The hyperfine ground state of a donor with 79 nuclei

A spin 1/2, S₁, has H = Σ A S₁·I (model values, MHz) with 1 × ³¹P (I = 1/2, A = 60), 2 × ²⁹Si (I = 1/2, A = 50), 4 × ²⁹Si (I = 1/2, A = 30), 6 × ²⁹Si (I = 1/2, A = 20), 6 × ²⁹Si (I = 1/2, A = 12), 12 × ²⁹Si (I = 1/2, A = 8), 24 × ²⁹Si (I = 1/2, A = 6) and 24 × ²⁹Si (I = 1/2, A = 2). Bound the lowest energy E₀.

Bounds are rounded outwards (lower ones down, upper ones up), term by term in the sums for δ. Errors come from the printed bounds.

E₀ is at least the sum of the minima of H's parts, and for spins a ≤ b a dot product lies between −a(b+1) and ab. Nucleus by nucleus, E₀ ≥ −60×(1/2)×(1/2 + 1) − 2×50×(1/2)×(1/2 + 1) − 4×30×(1/2)×(1/2 + 1) − 6×20×(1/2)×(1/2 + 1) − 6×12×(1/2)×(1/2 + 1) − 12×8×(1/2)×(1/2 + 1) − 24×6×(1/2)×(1/2 + 1) − 24×2×(1/2)×(1/2 + 1) = −570.

Call the groups' total spins S₂ to S₉. A star of bonds has no sign problem, so by Perron–Frobenius the ground state has each at its largest size, K = 1/2 for S₂, 2×1/2 = 1 for S₃, 4×1/2 = 2 for S₄, 6×1/2 = 3 for S₅, 6×1/2 = 3 for S₆, 12×1/2 = 6 for S₇, 24×1/2 = 12 for S₈ and 24×1/2 = 12 for S₉. Lieb–Mattis gives its total spin, S = |1/2 + 1 + 2 + 3 + 3 + 6 + 12 + 12 − 1/2| = 39. The collinear state gives E₀ ≤ −(1/2)×(60×1/2 + 50×1 + 30×2 + 20×3 + 12×3 + 8×6 + 6×12 + 2×12) = −190, and group by group E₀ ≥ −60×(1/2)×(1/2 + 1) − 50×(1/2)×(1 + 1) − 30×(1/2)×(2 + 1) − 20×(1/2)×(3 + 1) − 12×(1/2)×(3 + 1) − 8×(1/2)×(6 + 1) − 6×(1/2)×(12 + 1) − 2×(1/2)×(12 + 1) = −284.

Slice the couplings into nested layers, each with one coupling to a sum of spins S(…):
  10 S₁·S₂ ≥ −10×(1/2)×(1/2 + 1) = −7.5
  20 S₁·S(2,3) ≥ −20×(1/2)×(3/2 + 1) = −25
  10 S₁·S(2,3,4) ≥ −10×(1/2)×(7/2 + 1) = −22.5
  8 S₁·S(2,3,4,5) ≥ −8×(1/2)×(13/2 + 1) = −30
  4 S₁·S(2…6) ≥ −4×(1/2)×(19/2 + 1) = −21
  2 S₁·S(2…7) ≥ −2×(1/2)×(31/2 + 1) = −16.5
  4 S₁·S(2…8) ≥ −4×(1/2)×(55/2 + 1) = −57
  2 S₁·S(2…9) ≥ −2×(1/2)×(79/2 + 1) = −40.5
So E₀ ≥ −220.

For spin 1/2 and A > 0 the ground state has every group up and the central spin down, mixed with single flip-flops. Its energy is −ΣAK/2 − δ, where the secular equation reads δ = Σ A²K/(2ΣAK + 2δ − A). Here 2ΣAK = 760 and A²K = 60²×1/2 = 1800, 50²×1 = 2500, 30²×2 = 1800, 20²×3 = 1200, 12²×3 = 432, 8²×6 = 384, 6²×12 = 432, 2²×12 = 48. The right side falls with δ, so upper and lower bounds alternate, starting from half the largest A:
  δ ≤ 30 gives δ ≥ 1800/760 + 2500/770 + 1800/790 + 1200/800 + 432/808 + 384/812 + 432/814 + 48/818 ≥ 2.36 + 3.24 + 2.27 + 1.5 + 0.53 + 0.47 + 0.53 + 0.05 = 10.95
  δ ≥ 10.95 gives δ ≤ 1800/721.9 + 2500/731.9 + 1800/751.9 + 1200/761.9 + 432/769.9 + 384/773.9 + 432/775.9 + 48/779.9 ≤ 2.5 + 3.42 + 2.4 + 1.58 + 0.57 + 0.5 + 0.56 + 0.07 = 11.6
  δ ≤ 11.6 gives δ ≥ 1800/723.2 + 2500/733.2 + 1800/753.2 + 1200/763.2 + 432/771.2 + 384/775.2 + 432/777.2 + 48/781.2 ≥ 2.488 + 3.409 + 2.389 + 1.572 + 0.56 + 0.495 + 0.555 + 0.061 = 11.529
  δ ≥ 11.529 gives δ ≤ 1800/723.058 + 2500/733.058 + 1800/753.058 + 1200/763.058 + 432/771.058 + 384/775.058 + 432/777.058 + 48/781.058 ≤ 2.49 + 3.411 + 2.391 + 1.573 + 0.561 + 0.496 + 0.556 + 0.062 = 11.54
So E₀ ≥ −(760/4 + 11.54) = −201.54, and E₀ ≤ −201.529.

From above, couple spins of sizes a and b to c (a ⊗ b → c), step by step. In a coupled state Sᵢ acts as gᵢS(X) (projection theorem), with g = 1 at first. Joining X to Y adds the energy G times the product S(X)·S(Y), where G = Σ A gᵢgⱼ over the bonds between them:
  Align S(2…7) to 31/2: g = 1/31 for spin 1/2, 2/31 for spin 1, 4/31 for spin 2, 6/31 for spin 3 and 12/31 for spin 6.
  Align S(8,9) to 24: g = 1/2.
  S₁ with S(2…7), 1/2 ⊗ 31/2 → 15: product (240 − 0.75 − 255.75)/2 = −8.25, G = 60×(1/31) + 50×(2/31) + 30×(4/31) + 20×(6/31) + 12×(6/31) + 8×(12/31) = 568/31, energy −4686/31; g scales by (0.75 − 8.25)/240 = −1/32 and 33/32.
  S(1…7) with S(8,9), 15 ⊗ 24 → 39: product (1560 − 240 − 600)/2 = 360, G = 6×(−1/32)×(1/2) + 2×(−1/32)×(1/2) = −0.125, energy −45.
So E₀ ≤ −4686/31 − 45 = −6081/31, with S = 39.

Diagonalizing 9 states certifies −201.5356 ≤ E₀ ≤ −201.5355 MHz. Measured from the upper end, and relative to the 11.5355 that it gains below the collinear state, the errors are 3194% for nuclei, 715% for groups, 160% for layers, 0.039% for δ's lower bound on E₀ and 47% for the coupled state. At total Sᶻ = 39, ⟨Sᶻ⟩ ≈ −0.470 for S₁, 0.493 for S₂, 0.991 for S₃, 1.994 for S₄, 2.996 for S₅, 2.999 for S₆, 5.999 for S₇, 11.999 for S₈ and 12.000 for S₉, which add up to it apart from rounding.